Lehmann's bounds on two ¹A₁g levels of two electrons on charges 3/2, 1, 1, 1 and 1 (centred square, R = 2 bohr)

Two electrons move in the continuum around fixed point charges: X(2), X(3), X(4) and X(5) go round a square, at a distance R from X(1) at its centre, where R = 2. In atomic units Ĥ = h₁ + h₂ + 1/r₁₂, with h = −∇²/2 − (3/2)/r_X(1) − 1/r_X(2) − 1/r_X(3) − 1/r_X(4) − 1/r_X(5). Energies omit the Coulomb energy among the centres, 4·(3/2)/2 + 4·1/2.828 + 2·1/4 ≈ 4.914. The point group is D4h, with X(1) at (0, 0, 0) and X(2) at (2.00, 0, 0) and the others placed by symmetry. In the sector ¹A₁g (totally symmetric), the levels are E₀ ≤ E₁ ≤ …, with each multiplet counted once. Enclose the lowest few together.

Energy bounds are rounded outwards (lower ones and ρ down, upper ones up), and certified gaps are rounded up. The height above E₀ and its percentage come from the printed bounds.

The states of h below −0.7 are counted by the eigenvalues above 1 of its Birman–Schwinger kernel. Expanding that in 1425 Sturmians, with a bound on the rest, shows that eigenvalue number 29 is at most 0.981, so there are only 28: 5×a₁g + 5×eu + 2×b₁g + 3×a₂u + 2×b₂g + 2×eg + b₂u + b₁u. Gaussian orbitals |i⟩ approximate those, and eu + a₁g + b₂g + eg more allow for correlation. Bounds on their residuals prove h ≥ Σ eᵢ|i⟩⟨i| − 0.7(1 − P), where P projects on all 34. These are the main ones used below, with their radius about the centre of charge, their mean inverse distance from each kind of centre (which shows where they sit) and their e:

orbital | √⟨r²⟩ | ⟨1/r_X(1)⟩ | ⟨1/r_X(2)⟩ | e
1a₁g | 1.13 | 1.50 | 0.51 | −3.1331
1eu | 2.03 | 0.59 | 0.56 | −2.2014
2a₁g | 2.29 | 0.80 | 0.52 | −1.9196
3a₁g | 2.9 | 0.43 | 0.35 | −1.2695
4a₁g | 4.2 | 0.40 | 0.29 | −1.0288
5a₁g | 5.1 | 0.26 | 0.23 | −0.7681

Without repulsion a configuration has its bare energy, the sum of its e. A state with an electron outside P is only known to lie above −3.1331 − 0.7 = −3.8331, a ceiling on every bound from these orbitals. Bazley's projection restores part of the repulsion: by Cauchy–Schwarz, 1/r₁₂ is at least the operator that is (Q r₁₂ Q)⁻¹ on a set Q of configurations and 0 elsewhere, so that replacement lowers every level.

Alone in Q, a configuration is lifted by 1/⟨r₁₂⟩, which is less than its true ⟨1/r₁₂⟩, while the others stay at their bare energies. The lowest few are:

sector | configuration | bare | ⟨r₁₂⟩ | bare + 1/⟨r₁₂⟩ | ⟨1/r₁₂⟩
¹A₁g | (1a₁g)² | −3.1331 − 3.1331 = −6.2662 | 1.432 | −5.57 | 0.944
¹A₁g | 1a₁g 2a₁g | −3.1331 − 1.9196 = −5.0527 | 2.285 | −4.62 | 0.677
¹A₁g | (1eu)² | −2.2014 − 2.2014 = −4.4028 | 2.553 | −4.01 | 0.580
¹A₁g | 1a₁g 3a₁g | −3.1331 − 1.2695 = −4.4026 | 2.902 | −4.06 | 0.417
¹A₁g | 1a₁g 4a₁g | −3.1331 − 1.0288 = −4.1619 | 4.082 | −3.92 | 0.348
¹A₁g | 1a₁g 5a₁g | −3.1331 − 0.7681 = −3.9012 | 4.943 | −3.70 | 0.257
¹A₁g | (2a₁g)² | −1.9196 − 1.9196 = −3.8392 | 2.970 | −3.50 | 0.460

That projection supplies a ρ ≤ Eₙ. Take the lowest n Ritz functions ψ of K correlated Gaussians, with upper bounds λ and residuals r = (Ĥ − λ)ψ. If their matrix of (Ĥ − x)(Ĥ − ρ) has k negative eigenvalues, then at least k levels lie between x and ρ, so Eₙ₋ₖ > x. That is Lehmann's bound. Even with half its kinetic energy, h is certified to stay above −4.7. So with T the electrons' kinetic energy and any s > 0, Ĥ + c ≥ (T + s)/2 for c = 9.4 + s/2. Dividing the product by Ĥ + c gives a weighted bound, in which (ρ + c)μ takes the place of ‖r‖² when x is near λ, for a certified μ ≥ 2⟨r|(T + s)⁻¹|r⟩. For comparison, "one by one" estimates the gap from applying that to single functions from the top down, each taking as its ρ the better of the result for the level above and Bazley's bound on it.

¹A₁g has 6·7/2 (a₁g⊗a₁g) + 6·7/2 (eu⊗eu) + 2·3/2 (b₁g⊗b₁g) + 3·4/2 (a₂u⊗a₂u) + 3·4/2 (b₂g⊗b₂g) + 3·4/2 (eg⊗eg) + 1·2/2 (b₂u⊗b₂u) + 1·2/2 (b₁u⊗b₁u) = 65 configurations. With Q made from the lowest orbitals:

orbitals | size of Q | E₀ ≥ | E₁ ≥ | E₂ ≥
1 | 1 | −5.5681 | −5.0527 | −4.4028
3 | 2 | −5.5568 | −5.0527 | −4.4026
4 | 4 | −5.5270 | −4.5361 | −4.4026
5 | 5 | −5.5264 | −4.5358 | −4.4026
7 | 7 | −5.5233 | −4.5357 | −4.4026
12 | 13 | −5.5170 | −4.5329 | −4.1619
17 | 23 | −5.5115 | −4.5148 | −4.0558
28 | 47 | −5.5086 | −4.5129 | −4.0482
31 | 59 | −5.4951 | −4.4921 | −4.0465
34 | 65 | −5.4940 | −4.4920 | −4.0464

Take n = 2, ρ = −4.047, s = 2 and c = 10.4. In brackets is each Ritz value's gap to its weighted lower bound, with both rounded outwards:

K | λ₀ | λ₁ | seconds
4 | −5.376 (1.335) | −4.315 (1.586) | 0.6
8 | −5.427 (0.196) | −4.391 (0.957) | 1.3
16 | −5.443 (0.053) | −4.420 (0.315) | 3.8
32 | −5.448 (0.012) | −4.429 (0.060) | 8.6
64 | −5.4489 (0.0015) | −4.4307 (0.0082) | 31
128 | −5.44909 (0.00014) | −4.43088 (0.00090) | 120

At K = 128, the certified gaps compare with the estimates from the matrix's diagonal alone:

level | ‖r‖²/(ρ − λ) | unweighted gap | μ(ρ + c)/(ρ − λ) | weighted gap | one by one
E₀ | 0.0810/1.40209 ≈ 0.058 | 0.059 | 2.94×10⁻⁵·6.353/1.40209 ≈ 0.00013 | 0.00014 | 0.00017
E₁ | 0.0930/0.38388 ≈ 0.24 | 0.25 | 5.37×10⁻⁵·6.353/0.38388 ≈ 0.00089 | 0.00090 | 0.00089

level | leading configurations (uncertified) | best enclosure | height above E₀
E₀ | (1a₁g)² 92%, 1a₁g 2a₁g 6% | [−5.44923, −5.44909] | —
E₁ | 1a₁g 2a₁g 82%, 1a₁g 4a₁g 7% | [−4.43178, −4.43088] | [1.01731, 1.01835] (±0.051%)